Bazley's projection for a perturbed Coulomb problem in three dimensions

(a) A particle in three dimensions has H = −∇² + V with V = V₀ + P, V₀ = −2/r and P = 3r/5 (ħ²/2m = 1). E₀ is its lowest energy. Bound E₀ from below using only matrix elements of 1/P.
(b) As in (a), with V₀ = −4/r.

Bounds are rounded outwards (lower ones down, upper ones up). Gaps and percentages come from the rounded numbers as printed.

(a) The ground state has no node, so work among radial states. Here ∇²ψ = ψ″ + 2ψ′/r, with weight r².

With V₀ alone the levels are eₙ = −1/(n + 1)², so E₀ ≥ −1. As P > 0, Cauchy–Schwarz gives P ≥ Σ|φᵢ⟩(M⁻¹)ᵢⱼ⟨φⱼ| over the first few eigenfunctions, with Mᵢⱼ = (φᵢ, φⱼ/P). This leaves all other levels unmoved. Here 1/P = 5/(3r). In units of ‖φ₀‖², the weighted integral of rⁿe^(−kr) is 4(n + 2)!/k^(n + 3).

Start with φ₀ = e^(−r):
  M₀₀ = ∫(5/(3r))e^(−2r) = 5/3
The lowest level moves to −1 + 3/5 = −2/5, which is under e₁ = −1/4 and so bounds E₀.

Add φ₁ = (1 − r/2)e^(−r/2), of energy −1/4 and squared norm 8:
  M₀₁ = ∫(5/(3r) − 5/6)e^(−3r/2) = 80/27 − 160/81 = 80/81
  M₁₁ = ∫(5/(3r) − 5/3 + 5r/12)e^(−r) = 20/3 − 40/3 + 10 = 10/3
On this span the operator is diag(e) + M⁻¹diag(‖φ‖²) = [[−818/3005, −5184/3005], [−648/3005, 31987/12020]]. Its characteristic equation 60100E² − 143575E − 65894 = 0 has no root below −0.4, which is under e₂ = −1/9 and so bounds E₀.

Upper bound. Take ψ = (1 + 2r)φ with φ = e^(−2r). Averaging over the normalized φ², ⟨rⁿ⁺¹⟩/⟨rⁿ⟩ = (n + 3)/4, so ⟨1/r⟩ = 2, ⟨r⟩ = 3/4, ⟨r²⟩ = 3/4 and ⟨r³⟩ = 15/16. Then
  norm = ⟨4r² + 4r + 1⟩ = 3 + 3 + 1 = 7
  kinetic = ⟨16r²⟩ = 12
  potential = ⟨12r³/5 + 12r²/5 − 37r/5 − 8 − 2/r⟩ = 9/4 + 9/5 − 111/20 − 8 − 4 = −27/2
and E₀ ≤ (12 − 27/2)/7 = −3/14 < −0.214.

So −0.400 ≤ E₀ ≤ −0.214, a gap of 24% of the shift that P causes (0.762). Numerically (uncertified) E₀ ≈ −0.2378. On the same scale the lower bounds −1.000, −0.400 and −0.400 miss it by 100%, 21% and 21%, and the upper by 3.1%.

(b) With V₀ alone the levels are eₙ = −4/(n + 1)², so E₀ ≥ −4. Here 1/P = 5/(3r). In units of ‖φ₀‖², the weighted integral of rⁿe^(−kr) is 32(n + 2)!/k^(n + 3).

Start with φ₀ = e^(−2r):
  M₀₀ = ∫(5/(3r))e^(−4r) = 10/3
The lowest level moves to −4 + 3/10 = −37/10, which is under e₁ = −1 and so bounds E₀.

Add φ₁ = (1 − r)e^(−r), of energy −1 and squared norm 8:
  M₀₁ = ∫(5/(3r) − 5/3)e^(−3r) = 160/27 − 320/81 = 160/81
  M₁₁ = ∫(5/(3r) − 10/3 + 5r/3)e^(−2r) = 40/3 − 80/3 + 20 = 20/3
On this span the operator is diag(e) + M⁻¹diag(‖φ‖²) = [[−21853/6010, −2592/3005], [−324/3005, 1369/3005]]. Its characteristic equation 30050E² + 95575E − 52573 = 0 has no root below −3.659, which is under e₂ = −4/9 and so bounds E₀.

Upper bound. Take ψ = φ = e^(−2r). Averaging over the normalized φ², ⟨rⁿ⁺¹⟩/⟨rⁿ⟩ = (n + 3)/4, so ⟨1/r⟩ = 2 and ⟨r⟩ = 3/4. Then
  norm = 1
  kinetic = 4
  potential = ⟨3r/5 − 4/r⟩ = 9/20 − 8 = −151/20
and E₀ ≤ (4 − 151/20) = −71/20 = −3.55.

So −3.659 ≤ E₀ ≤ −3.550, a gap of 25% of the shift that P causes (0.435). Numerically (uncertified) E₀ ≈ −3.5646. On the same scale the lower bounds −4.000, −3.700 and −3.659 miss it by 100%, 31% and 22%, and the upper by 3.4%.